Bound states of a network with eight attractive vertices and two leads

The wires are AB, CD, CE, EG, EH, IJ, IK, KN, LN of length 1; AF, BC, DM, EF, FI, KL, LM of length 2. Half-infinite leads start at H and M. A continuous ψ has the energy ∫ψ′² + Σαψ(vertex)², with α = −1 at A and M; α = −1/2 at B, D, F, H, I and N; α = 0 at C, J, K and L; α = 3 at E and G. Count the levels λ = −κ² below the continuum, and bound them.

Bounds on λ and κ are rounded outwards (lower ones down, upper ones up), and for the supersolution κ coth κℓ is rounded down and κ/sinh κℓ up. Percentages and factors come from the printed bounds, and are rounded up.

For given vertex values, named after the vertices, the least energy is approached with ψ linear on the wires and nearly constant on the leads:

A²/2 + B² + 5C²/2 + D² + 13E²/2 + F² + 4G² + H²/2 + 2I² + J² + 5K²/2 + 2L² + 3N²/2 − 2AB − AF − BC − 2CD − 2CE − DM − EF − 2EG − 2EH − FI − 2IJ − 2IK − KL − 2KN − LM − 2LN
= 4(G − E/4)² + (1/2)(H − 2E)² + (J − I)² + (1/2)(A − 2B − F)² − (B + C/2 + F)² + (D − C − M/2)² + (17/4)(E − 4C/17 − 2F/17)² + (103/68)(C + 26F/103 − 34M/103)² + (277/206)(F − 103I/277 + 26M/277)² + (451/554)(I − 554K/451 + 26M/451)² − (775/1804)(M − 104K/775 + 902L/775)² + (1983/1550)(K − 293L/661 − 1550N/1983)² + (3081/1322)(L − 636N/1027)² − (1081/6162)N².

With three negative squares, there are exactly three negative levels.

Cutting every wire at its midpoint lowers all levels, and forcing ψ = 0 at a vertex's neighbours raises the lowest. Either way, each attractive vertex is left at the centre of a star, whose κ solves one equation.

vertex | cut star | pinned star
A | κ[tanh(κ/2) + tanh(κ)] = 1, κ ≤ 0.888 | unbound: Σ1/ℓ = 3/2 ≥ 1
B, D | κ[tanh(κ/2) + tanh(κ)] = 1/2, κ ≤ 0.602 | unbound: Σ1/ℓ = 3/2 ≥ 1/2
F | κ[3 tanh(κ)] = 1/2, κ ≤ 0.42 | unbound: Σ1/ℓ = 3/2 ≥ 1/2
H | κ[1 + tanh(κ/2)] = 1/2, κ ≤ 0.416 | unbound: Σ1/ℓ = 1 ≥ 1/2
I | κ[2 tanh(κ/2) + tanh(κ)] = 1/2, κ ≤ 0.514 | unbound: Σ1/ℓ = 5/2 ≥ 1/2
M | κ[1 + 2 tanh(κ)] = 1, κ ≤ 0.514 | unbound: Σ1/ℓ = 1 ≥ 1
N | κ[2 tanh(κ/2)] = 1/2, κ ≤ 0.723 | unbound: Σ1/ℓ = 2 ≥ 1/2

So λ₁ ≥ −0.789. No pinned star binds, though the network does.

For given vertex values, the least energy plus κ²∫ψ² is a quadratic form. Its matrix Q has the diagonal α + κ×(leads) + Σκ coth κℓ and the off-diagonals −κ/sinh κℓ. At κ = 0.6, (κ coth κℓ, κ/sinh κℓ) is (1.117, 0.943) for ℓ = 1; (0.719, 0.398) for ℓ = 2. Rounded down and applied to (55, 42, 10, 9, 3, 16, 1, 3, 7, 6, 4, 3, 5, 4), Q gives

A: 0.836×55 − 0.943×42 − 0.398×16 = 0.006
B: 1.336×42 − 0.943×55 − 0.398×10 = 0.267
C: 2.953×10 − 0.398×42 − 0.943×(9 + 3) = 1.498
D: 1.336×9 − 0.943×10 − 0.398×5 = 0.604
E: 7.070×3 − 0.943×(10 + 1 + 3) − 0.398×16 = 1.64
F: 1.657×16 − 0.398×(55 + 3 + 7) = 0.642
G: 4.117×1 − 0.943×3 = 1.288
H: 1.217×3 − 0.943×3 = 0.822
I: 2.453×7 − 0.398×16 − 0.943×(6 + 4) = 1.373
J: 1.117×6 − 0.943×7 = 0.101
K: 2.953×4 − 0.943×(7 + 4) − 0.398×3 = 0.245
L: 2.555×3 − 0.398×(4 + 5) − 0.943×4 = 0.311
M: 1.038×5 − 0.398×(9 + 3) = 0.414
N: 1.734×4 − 0.943×(4 + 3) = 0.335

Such a positive vector with no negative row (a supersolution) makes Q positive semidefinite, so λ₁ ≥ −0.36. In general Q has one negative pivot for each level below −κ². Take the pivots from A to N.

At κ = 0.592 they are 0.829, 0.253, 2.31, 0.943, 6.51, 0.214, 3.91, 0.994, 1.63, 0.568, 1.87, 2.46, 0.471, 0.390, and at 0.591 the negative one is N's −0.52, so −0.3505 ≤ λ₁ ≤ −0.3492.
At κ = 0.366 they are 0.631, −0.386, 3.22, 0.833, 6.32, 1.93, 3.89, 0.753, 2.07, 0.581, 1.84, 2.10, 0.174, 0.0085, and at 0.365 the negative ones are B's −0.39 and N's −0.00040, so −0.13396 ≤ λ₂ ≤ −0.13322.
At κ = 0.114 they are 0.513, −0.928, 2.78, 0.655, 5.97, 1.39, 3.84, 0.443, 1.84, 0.463, 1.34, 1.84, −0.401, 0.00089, and at 0.113 the negative ones are B's −0.93, M's −0.40 and N's −0.0018, so −0.01300 ≤ λ₃ ≤ −0.01276.

Against those upper bounds, κ² of the deepest cut stars overstates the binding energies by at most a factor of 2.3, a factor of 4.0 and a factor of 29, and the supersolution, with κ set just above the numerical ground state's, overstates the first by at most 3.1%.